Building the Kantorovich potential of five electrons on 11 sites of a triangular lattice

A finite lattice model has five electrons, at most one per site. Along two unit vectors at 60°, the sites are A (3,0), B (1,1), C (2,1), D (3,1), E (0,2), F (2,2), G (3,2), H (0,3), J (1,3), K (0,4), L (1,4):

      A
   B C D
  E   F G
   H J
    K L

The gate-screened pair energy 100(1/r − 1/√(r² + 36)) is rounded to w = 84, 42, 34, 23, 18, 14, 13 at squared distances r² = 1, 3, 4, 7, 9, 12, 13. The mean occupations are ρ = A 0.35, B 0.3, C 0.4, D 0.7, E 0.25, F 0.7, G 0.95, H 0.3, J 0.4, K 0.3, L 0.35. A plan is a mixture of configurations (lists of occupied sites) with these means, and V is the least mean repulsion of any plan. No quantum state with these occupations has less.

The pair energies are
   B  C  D  E  F  G  H  J  K  L
A 42 84 84 23 42 34 18 23 13 14
B    84 34 84 42 23 42 34 23 18
C       84 42 84 42 34 42 23 23
D          23 84 84 23 34 18 23
E             34 18 84 42 34 23
F                84 42 84 34 42
G                   23 42 23 34
H                      84 84 42
J                         84 84
K                            84

Given any potential u on the sites, call a configuration's repulsion minus its sum of u its net energy. If c is the lowest of the 462 net energies, averaging gives V ≥ c + Σ u_i ρ_i. Start from u = 0. The lowest configuration is ABGHL, so V ≥ c = 42 + 34 + 18 + 14 + 23 + 42 + 18 + 23 + 34 + 42 = 290.

If every lowest configuration has at most k electrons in a set S, but ρ(S) > k, raising u on S by δ gains δ(ρ(S) − k), until a fuller configuration ties. Each step scans many sets for an S with a large gain. It lists the configurations that are lowest, then one that ties with them soonest and its present net energy.
1. S = CDFGJ has ρ = 3.15 but gets 1 from ABGHL. ACEGK has 2 there, at 336, so δ = 46. Now u = (0, 0, 46, 46, 0, 46, 46, 0, 46, 0, 0), c = 244, V ≥ 388.9.
2. S = DFJ has ρ = 1.8 but gets at most 1 from ABGHL, ACEGK, AEGJK. BDGJK has 2 there, at 399 − 46 − 46 − 46 = 261, so δ = 17. Now u = (0, 0, 46, 63, 0, 63, 46, 0, 63, 0, 0), c = 227, V ≥ 402.5.
3. S = DF has ρ = 1.4 but gets at most 1 from AEGJK, BDGJK. ADEFK has 2 there, at 389 − 63 − 63 = 263, so δ = 36. Now u = (0, 0, 46, 99, 0, 99, 46, 0, 63, 0, 0), c = 191, V ≥ 416.9.
4. S = CFGHJKL has ρ = 3.4 but gets at most 3 from ADEFK, BDGJK. CDGHL has 4 there, at 412 − 46 − 99 − 46 = 221, so δ = 30. Now u = (0, 0, 76, 99, 0, 129, 76, 30, 93, 30, 30), c = 101, V ≥ 428.9.
5. S = ABCDFG has ρ = 3.4 but gets 3 from BDGJK, CDGHL. BDFGK has 4 there, at 449 − 99 − 129 − 76 − 30 = 115, so δ = 14. Now u = (14, 14, 90, 113, 0, 143, 90, 30, 93, 30, 30), c = 59, V ≥ 434.5.
6. S = ADFGJL has ρ = 3.45 but gets 3 from BDFGK, BDGJK, CDGHL. AFGHL has 4 there, at 375 − 14 − 143 − 90 − 30 − 30 = 68, so δ = 9. Now u = (23, 14, 90, 122, 0, 152, 99, 30, 102, 30, 39), c = 32, V ≥ 438.55.
7. S = ACDFG has ρ = 3.1 but gets at most 3 from AFGHL, BDFGK, BDGJK, CDGHL. CDFGK has 4 there, at 560 − 90 − 122 − 152 − 99 − 30 = 67, so δ = 35. Now u = (58, 14, 125, 157, 0, 187, 134, 30, 102, 30, 39), c = −73, V ≥ 442.05.
8. S = ABCDEFHJ has ρ = 3.4 but gets 3 from AFGHL, BDFGK, CDFGK, CDGHL. CDEGJ has 4 there, at 453 − 125 − 157 − 134 − 102 = −65, so δ = 8. Now u = (66, 22, 133, 165, 8, 195, 134, 38, 110, 30, 39), c = −97, V ≥ 445.25.
9. S = ABCDFJL has ρ = 3.2 but gets 3 from AFGHL, BDFGK, CDEGJ, CDFGK, CDGHL. ADFHL has 4 there, at 414 − 66 − 165 − 195 − 38 − 39 = −89, so δ = 8. Now u = (74, 30, 141, 173, 8, 203, 134, 38, 118, 30, 47), c = −121, V ≥ 446.85.
10. S = FJ has ρ = 1.1 but gets at most 1 from ADFHL, AFGHL, BDFGK, CDEGJ, CDFGK, CDFHL, CDGHL, CDGJL. BDFGJ has 2 there, at 545 − 30 − 173 − 203 − 134 − 118 = −113, so δ = 8. Now u = (74, 30, 141, 173, 8, 211, 134, 38, 126, 30, 47), c = −129, V ≥ 447.65.
11. S = ABC has ρ = 1.05 but gets 1 from ADFHL, AFGHL, BDFGJ, BDFGK, CDEGJ, CDFGK, CDFHL, CDGJL. ACFGK has 2 there, at 463 − 74 − 141 − 211 − 134 − 30 = −127, so δ = 2. Now u = (76, 32, 143, 173, 8, 211, 134, 38, 126, 30, 47), c = −131, V ≥ 447.75.

The lowest configurations can now be mixed into ρ, and such a plan attains the bound:
probability | configuration | repulsion | sum of u
0.25 | AFGHL | 42 + 34 + 18 + 14 + 84 + 42 + 42 + 23 + 34 + 42 = 375 | 506
0.25 | CDEGJ | 84 + 42 + 42 + 42 + 23 + 84 + 34 + 18 + 42 + 42 = 453 | 584
0.2 | BDFGK | 34 + 42 + 23 + 23 + 84 + 84 + 18 + 84 + 34 + 23 = 449 | 580
0.1 | BDFGJ | 34 + 42 + 23 + 34 + 84 + 84 + 34 + 84 + 84 + 42 = 545 | 676
0.05 | ACFGK | 84 + 42 + 34 + 13 + 84 + 42 + 23 + 84 + 34 + 23 = 463 | 594
0.05 | ADFHL | 84 + 42 + 18 + 14 + 84 + 23 + 23 + 42 + 42 + 42 = 414 | 545
0.05 | CDFGK | 84 + 84 + 42 + 23 + 84 + 84 + 18 + 84 + 34 + 23 = 560 | 691
0.05 | CDGJL | 84 + 42 + 42 + 23 + 84 + 34 + 23 + 42 + 34 + 84 = 492 | 623
Hence V = 0.25·375 + 0.25·453 + 0.2·449 + 0.1·545 + 0.05·463 + 0.05·414 + 0.05·560 + 0.05·492 = 447.75, which is 104.31 below the mean field, Σ_{i<j} w_ij ρ_i ρ_j ≈ 552.06. Relative to that 104.31, the gap was 151% initially, 30% after step 3, 8.8% after step 6, 0.86% after step 9 and 0.096% after step 10.

Other starting points would have given:
trial potential | u, rounded | lowest | V ≥ | gap
the Hartree potential Σ_{j≠i} w_ij ρ_j | 196, 184, 265, 252, 167, 279, 200, 194, 248, 176, 174 | BDFHL | 413.35 | 33%
the Fermi–Amaldi potential, 4/5 of Σ_{j≠i} w_ij ρ_j | 157, 147, 212, 201, 134, 223, 160, 155, 198, 140, 140 | ABFHL | 404.85 | 41%
the potential of ρ less the one unit of charge nearest the site (its own first) | 141, 127, 214, 226, 111, 254, 196, 136, 197, 117, 120 | CDEGJ | 428.7 | 18%